A biaxial molecular magnet of spin 10 in a field along its hard axis: bounds from sums of squares

A giant spin has the anisotropy D S_z² + E′(S_x² − S_y²), with D = −1 and E′ = 0.2, so that z is its easy axis and x its hard one. The Zeeman field is (15, 0, 0). On the 21 states of S = 10, with [S_x, S_y] = iS_z,
H = 0.2 S_x² − 0.2 S_y² − S_z² − 15 S_x.
Bound the lowest eigenvalue E.

Bounds are rounded outwards (lower ones down, upper ones up). Gaps and percentages come from the printed numbers, unless stated otherwise.

A coherent state along the unit vector n has ⟨S_x²⟩ = 95 n_x² + 5, so ⟨H⟩ = 19 n_x² − 19 n_y² − 95 n_z² − 150 n_x − 5. At n = (0.658, 0, √0.567036), E ≤ −149.3421. At the unrounded minimum the curvatures of ⟨H⟩/S are 12.932 and 15.200, so harmonic fluctuations would lower its −149.34211 by (√15.200 − √12.932)²/4, to −149.36500 (uncertified). With m the projection on the unrounded best n, the states m = 9 and 8 lie 14.1 and 27.7 above m = 10, and |⟨10|H|8⟩| ≈ 0.823. Mixing m ≥ 8 gives E ≤ −149.36740, m ≥ 6 gives E ≤ −149.37008, m ≥ 2 gives E ≤ −149.37033 and m ≥ −6 gives E ≤ −149.37046.

Berezin–Lieb. H is an integral over coherent-state projectors, which resolve the identity, of a function found by S_x → 11 n_x and S_x² → 11·11.5 n_x² − 5.5. So E is at least that function's minimum on the sphere. The function is 25.3 n_x² − 25.3 n_y² − 126.5 n_z² − 165 n_x + 5.5. Adding 126.5 (n² − 1) and completing squares, E ≥ 5.5 − 126.5 − 82.5²/151.8 ≥ −165.8370.

Real squares. Adding 1 times the Casimir S_x² + S_y² + S_z² = 110 gives H + 110 = 1.2 S_x² + 0.8 S_y² − 15 S_x. Completing each square, E ≥ −110 − 7.5²/1.2 ≥ −156.8750. Equality would need the sharp values S_x = 6.25 and S_y = 0, against ΔS_y ΔS_z ≥ |⟨S_x⟩|/2 = 3.125.

Complex squares are positive too, and bring in the commutators:
A = 1.20153 S_x − 7.4825, A†A = 1.4436743409 S_x² − 17.98089645 S_x + 55.98780625,
B = 0.00153 S_z − 0.035 iS_y, B†B = 0.001225 S_y² + 0.0000023409 S_z² − 0.00005355 S_x.
With 1.00153 times the Casimir,
H + 110.1683 = 1.20153 S_x² + 0.80153 S_y² + 0.00153 S_z² − 15 S_x = A†A/1.20153 + B†B/0.00153 + r S_y² − 7.4825²/1.20153,
where r = 0.80153 − 0.035²/0.00153 ≈ 0.00088 > 0. So E ≥ −110.1683 − 7.4825²/1.20153 ≥ −156.7654.

Diagonalization gives E ≤ −149.37826, which is about 0.0362 below the best coherent state's −149.34211. Gaps are shares of that 0.0362. The ground state's unrounded moments give ⟨A†A/1.20153⟩ ≈ 4.0, ⟨B†B/0.00153⟩ ≈ 3.4 and ⟨r S_y²⟩ ≈ 0.0039. The harmonic estimate is too high by 37%. The best sums of squares of polynomials of degree d in the spin give these bounds, beside the (uncertified) moments of their dual solutions. Each row has its own certificate, which isn't printed, so d = 1 can beat the rounded squares above.
d | operators | E ≥ | gap | ⟨S_x²⟩ | ⟨S_y²⟩ | ⟨S_z²⟩ | ⟨S_x⟩ | time
1 | 4 | −156.76528 | 20406% | 38.78 | 0.14 | 71.08 | 6.23 | 20 ms
2 | 9 | −149.43703 | 162% | 47.90 | 3.94 | 58.15 | 6.67 | 50 ms
3 | 16 | −149.38479 | 18% | 47.17 | 4.39 | 58.44 | 6.63 | 0.1 s
4 | 25 | −149.37854 | 0.77% | 47.08 | 4.44 | 58.48 | 6.63 | 0.4 s
exact | – | −149.37827 | – | 47.09 | 4.44 | 58.48 | 6.63 | –

For other spins, with the linear terms multiplied by S/10, the energy, that scale and each method's gap are below. The row S = 10 uses the figures above, and the others unrounded ones.
S | E ≤ | scale | Berezin–Lieb | real squares | d = 1 | d = 2
5/2 | −10.1583 | 0.246 | 1890% | 618% | 587% | 0.053%
5 | −38.1851 | 0.164 | 5252% | 2150% | 2092% | 12%
10 | −149.3782 | 0.0362 | 45466% | 20709% | 20406% | 162%
20 | −592.3384 | 0.0307 | 103437% | 49315% | 48930% | 133%
40 | −2359.5378 | 0.0442 | 141193% | 68898% | 68620% | 71%